A particle in an octomino

· A · B ·
· C D E F
G H · · ·

A to H are unit squares. Bound the lowest eigenvalue λ of the continuum −∇² in the lettered region, with ψ = 0 on its walls. How is the kinetic energy shared between the directions?

Bounds, including the ranges in percent, are rounded outwards (lower ones down, upper ones up). Gaps and those ranges come from the printed bounds.

Enlarging the region lowers λ, so the enclosing 5×3 box gives λ ≥ π²(1/25 + 1/9) ≥ 1.491. Rounding it into a disc of the same area 8 also lowers it (Faber–Krahn), so λ ≥ 2.4048²π/8 ≥ 2.271. Along a wall-to-wall chord of length ℓ, the kinetic energy is at least π²/ℓ² per unit probability. Summed over the axis-parallel chords through a point, 1/ℓ² is 1/16 + 1/9 = 25/144 in C; 1/16 + 1/4 = 5/16 in E; 1/9 + 1/4 = 13/36 in H; 1/16 + 1 = 17/16 in D and F; 1/9 + 1 = 10/9 in A; 1/4 + 1 = 5/4 in B and G. So λ ≥ 25π²/144 ≥ 1.713.

The inscribed 4×1 rectangle CDEF gives λ ≤ 17π²/16 ≤ 10.49. A better trial state mixes the normalized ground states of four rectangles, each extended by zero: u₁ on CDEF (4×1, level 10.49), u₂ on ACH (1×3, level 10.97), u₃ on BE (1×2, level 12.34) and u₄ on GH (2×1, level 12.34). Where they overlap, (∫uᵢuⱼ, ∫∇uᵢ·∇uⱼ) is (0.171, 0.295) for u₁u₂; (0.347, 1.08) for u₁u₃; (0.214, 0.767) for u₂u₄. These are rounded to the safe side, and ψ = 10u₁ + 6u₂ + 5u₃ + 2u₄ has ∫ψ² ≥ 225.356 and ∫|∇ψ|² ≤ 1963.588, so λ ≤ 8.714.

Hersch's method gives each shared edge its own number p, and adds p∫ψ² over that edge to the energy on one side and −p∫ψ² on the other, which changes nothing in total. Each square then separates into intervals with these Robin coefficients at their ends (∞ at walls), and λ is at least the lowest square's level. The table gives each interval's two coefficients and its ground state, with rounded constants and coordinates measured within the square, and adds up the exact levels, each rounded down.

square | x ends: ground state | y ends: ground state | level ≥
A | (∞, ∞): sin(πx) | (−1.9, ∞): sinh(1.80(1−y)) | 9.86 − 3.24 = 6.62
B | (∞, ∞): sin(πx) | (−1.9, ∞): sinh(1.80(1−y)) | 9.86 − 3.24 = 6.62
C | (∞, 1.7): sin(2.22x) | (0.4, 1.9): cos(1.28y − 0.30) | 4.94 + 1.63 = 6.57
D | (−1.7, −0.2): cosh(1.82(1−x) − 0.11) | (∞, ∞): sin(πy) | −3.30 + 9.86 = 6.56
E | (0.2, 1.9): sin(1.18(1−x) + 0.56) | (∞, 1.9): sin(2.27y) | 1.39 + 5.14 = 6.53
F | (−1.9, ∞): sinh(1.80(1−x)) | (∞, ∞): sin(πy) | −3.24 + 9.86 = 6.62
G | (∞, −1.9): sinh(1.80x) | (∞, ∞): sin(πy) | −3.24 + 9.86 = 6.62
H | (1.9, ∞): sin(2.27(1−x)) | (∞, −0.4): sin(1.26y) | 5.14 + 1.59 = 6.73

Hence λ ≥ 6.53, set by E. Subdividing tightens this. Each row below uses the optimal p on its grid for the lower bound, and Rayleigh–Ritz with piecewise biquadratic functions for the upper one. Graded parts grow as 1:3:5:… from both ends.

parts per side | numbers p | functions | lower | upper | gap/upper | time
1 | 7 | 15 | 6.62 | 7.85 | 16% | 7 ms
2 equal | 46 | 93 | 6.93 | 7.72 | 10% | 10 ms
4 equal | 220 | 441 | 7.26 | 7.64 | 5.0% | 30 ms
8 equal | 952 | 1905 | 7.44 | 7.62 | 2.4% | 90 ms
8 graded | 952 | 1905 | 7.517 | 7.598 | 1.1% | 90 ms
16 graded | 3952 | 7905 | 7.571 | 7.595 | 0.32% | 0.6 s

The certificate's 6.53 closes 80% of the gap between Faber–Krahn's 2.271 and the upper bound 7.595.

Let T be the ground state's kinetic energy along the x axis. Multiplying that term by t is the same as dividing lengths along the axis by √t, and the new level is at most 7.595 + (t − 1)T.

t | lower | upper | hence
0.25 | 3.2016 | 3.2109 | T ≤ 5.86
0.64 | 5.819 | 5.847 | T ≤ 4.94
0.81 | 6.733 | 6.768 | T ≤ 4.54
1.21 | 8.197 | 8.237 | T ≥ 2.86
1.44 | 8.685 | 8.724 | T ≥ 2.47
4 | 11.296 | 11.327 | T ≥ 1.23

With 7.571 ≤ λ ≤ 7.595, T is 37% to 60% of λ along x (the best trial state has 48.8%).